The spectral gap from a supersymmetric partner

(a) On the line let W = x³/4 − (1/4)x|x| + x/4 and H₋ = −d²/dx² + W² − W′. Bound the gap Δ above its ground state.
(b) As in (a), with W = x³/4 − (1/4)x|x| + 3x/2.
(c) As in (a), with W = x³/4 − (1/4)x|x| + 3x.

Bounds are rounded outwards (lower ones down, upper ones up). Percentages come from the rounded numbers as printed.

(a) With Q = d/dx + W, H₋ = Q†Q annihilates the normalizable exp(−∫W). QQ† has the same spectrum without that zero, so Δ is the lowest level of H = QQ† = −d²/dx² + V, with V = W² + W′. V and its ground state are even, so only x > 0 is written. For x > 0, V = x⁶/16 − x⁵/8 + 3x⁴/16 − x³/8 + 13x²/16 − x/2 + 1/4.

As H = H₋ + 2W′ and
  2W′ − 1/3 = 3x²/2 − x + 1/6 = (3/2)(x − 1/3)² ≥ 0
the Bakry–Émery bound is Δ ≥ 1/3 > 0.333.

For real w(x), integrating ‖ψ′ + wψ‖² by parts gives H = A†A + U, with A = d/dx + w and U = V + w′ − w² (w(0) = 0 leaves no boundary term). As A†A ≥ 0, Δ ≥ inf U, and a number lies under U if the difference can be written with no negative term.

With w = ax, U = x⁶/16 − x⁵/8 + 3x⁴/16 − x³/8 + (13/16 − a²)x² − x/2 + a + 1/4, and inf U is largest near a = 0.724. For w = 2x/3,
  w′ = 2/3 and w² = 4x²/9
  U = x⁶/16 − x⁵/8 + 3x⁴/16 − x³/8 + 53x²/144 − x/2 + 11/12
  U − 11/15 = (1/16)x⁴(x − 1)² + (x − 2/3)²(x²/8 + x/24 + 61/288) + (5/32)(x − 34/45)² ≥ 0
so Δ ≥ 11/15 > 0.733.

No orthogonality is needed for an upper bound on the partner. The state ψ = e^(−a²x²/2) has ⟨xⁿ⁺²⟩/⟨xⁿ⟩ = (n + 1)/(2a²) and ⟨x⟩ = 1/(√π·a), and kinetic energy a²/2. So ⟨H⟩ = a²/2 + 15/(128a⁶) − 1/(4√π·a⁵) + 9/(64a⁴) − 1/(8√π·a³) + 13/(32a²) − 1/(2√π·a) + 1/4, which has a minimum near a = 0.979, and a = 1 gives Δ ≤ 1/2 + 15/128 − 1/(4√π) + 9/64 − 1/(8√π) + 13/32 − 1/(2√π) + 1/4 < 0.921.

So 0.733 ≤ Δ ≤ 0.921, a gap of 21% of Δ itself. Numerically (uncertified) Δ ≈ 0.9048. On the same scale the lower bounds 0.333 and 0.733 miss it by 63% and 19%, and the upper by 1.8%.

(b) For x > 0, V = x⁶/16 − x⁵/8 + 13x⁴/16 − 3x³/4 + 3x² − x/2 + 3/2.

As H = H₋ + 2W′ and
  2W′ − 17/6 = 3x²/2 − x + 1/6 = (3/2)(x − 1/3)² ≥ 0
the Bakry–Émery bound is Δ ≥ 17/6 > 2.833.

With w = ax, U = x⁶/16 − x⁵/8 + 13x⁴/16 − 3x³/4 + (3 − a²)x² − x/2 + a + 3/2, and inf U is largest near a = 1.55. For w = 3x/2,
  w′ = 3/2 and w² = 9x²/4
  U = x⁶/16 − x⁵/8 + 13x⁴/16 − 3x³/4 + 3x²/4 − x/2 + 3
  U − 23/8 = (1/16)x⁴(x − 1)² + (x − 1/2)²(3x²/4 + 1/2) + x²/16 ≥ 0
so Δ ≥ 23/8 = 2.875.

The state ψ = e^(−a²x²/2) has ⟨xⁿ⁺²⟩/⟨xⁿ⟩ = (n + 1)/(2a²) and ⟨x⟩ = 1/(√π·a), and kinetic energy a²/2. So ⟨H⟩ = a²/2 + 15/(128a⁶) − 1/(4√π·a⁵) + 39/(64a⁴) − 3/(4√π·a³) + 3/(2a²) − 1/(2√π·a) + 3/2, which has a minimum near a = 1.32, and a = 4/3 gives Δ ≤ 8/9 + 10935/524288 − 243/(4096√π) + 3159/16384 − 81/(256√π) + 27/32 − 3/(8√π) + 3/2 < 3.023.

So 2.875 ≤ Δ ≤ 3.023, a gap of 4.9% of Δ itself. Numerically (uncertified) Δ ≈ 3.0180. On the same scale the lower bounds 2.833 and 2.875 miss it by 6.1% and 4.7%, and the upper by 0.17%.

(c) For x > 0, V = x⁶/16 − x⁵/8 + 25x⁴/16 − 3x³/2 + 39x²/4 − x/2 + 3.

As H = H₋ + 2W′ and
  2W′ − 35/6 = 3x²/2 − x + 1/6 = (3/2)(x − 1/3)² ≥ 0
the Bakry–Émery bound is Δ ≥ 35/6 > 5.8333.

With w = ax, U = x⁶/16 − x⁵/8 + 25x⁴/16 − 3x³/2 + (39/4 − a²)x² − x/2 + a + 3, and inf U is largest near a = 2.95. For w = 47x/16,
  w′ = 47/16 and w² = 2209x²/256
  U = x⁶/16 − x⁵/8 + 25x⁴/16 − 3x³/2 + 287x²/256 − x/2 + 95/16
  U − 117/20 = (5/7)(x − 7/20)² + x²(x − 1/2)²[(1/16)(x − 1/2)² + 47/32] + x²/28 ≥ 0
so Δ ≥ 117/20 = 5.85.

The state ψ = e^(−a²x²/2) has ⟨xⁿ⁺²⟩/⟨xⁿ⟩ = (n + 1)/(2a²) and ⟨x⟩ = 1/(√π·a), and kinetic energy a²/2. So ⟨H⟩ = a²/2 + 15/(128a⁶) − 1/(4√π·a⁵) + 75/(64a⁴) − 3/(2√π·a³) + 39/(8a²) − 1/(2√π·a) + 3, which has a minimum near a = 1.75, and a = 7/4 gives Δ ≤ 49/32 + 480/117649 − 256/(16807√π) + 300/2401 − 96/(343√π) + 78/49 − 2/(7√π) + 3 < 5.9245.

So 5.8500 ≤ Δ ≤ 5.9245, a gap of 1.3% of Δ itself. Numerically (uncertified) Δ ≈ 5.92368. On the same scale the lower bounds 5.8333 and 5.8500 miss it by 1.5% and 1.2%, and the upper by 0.014%.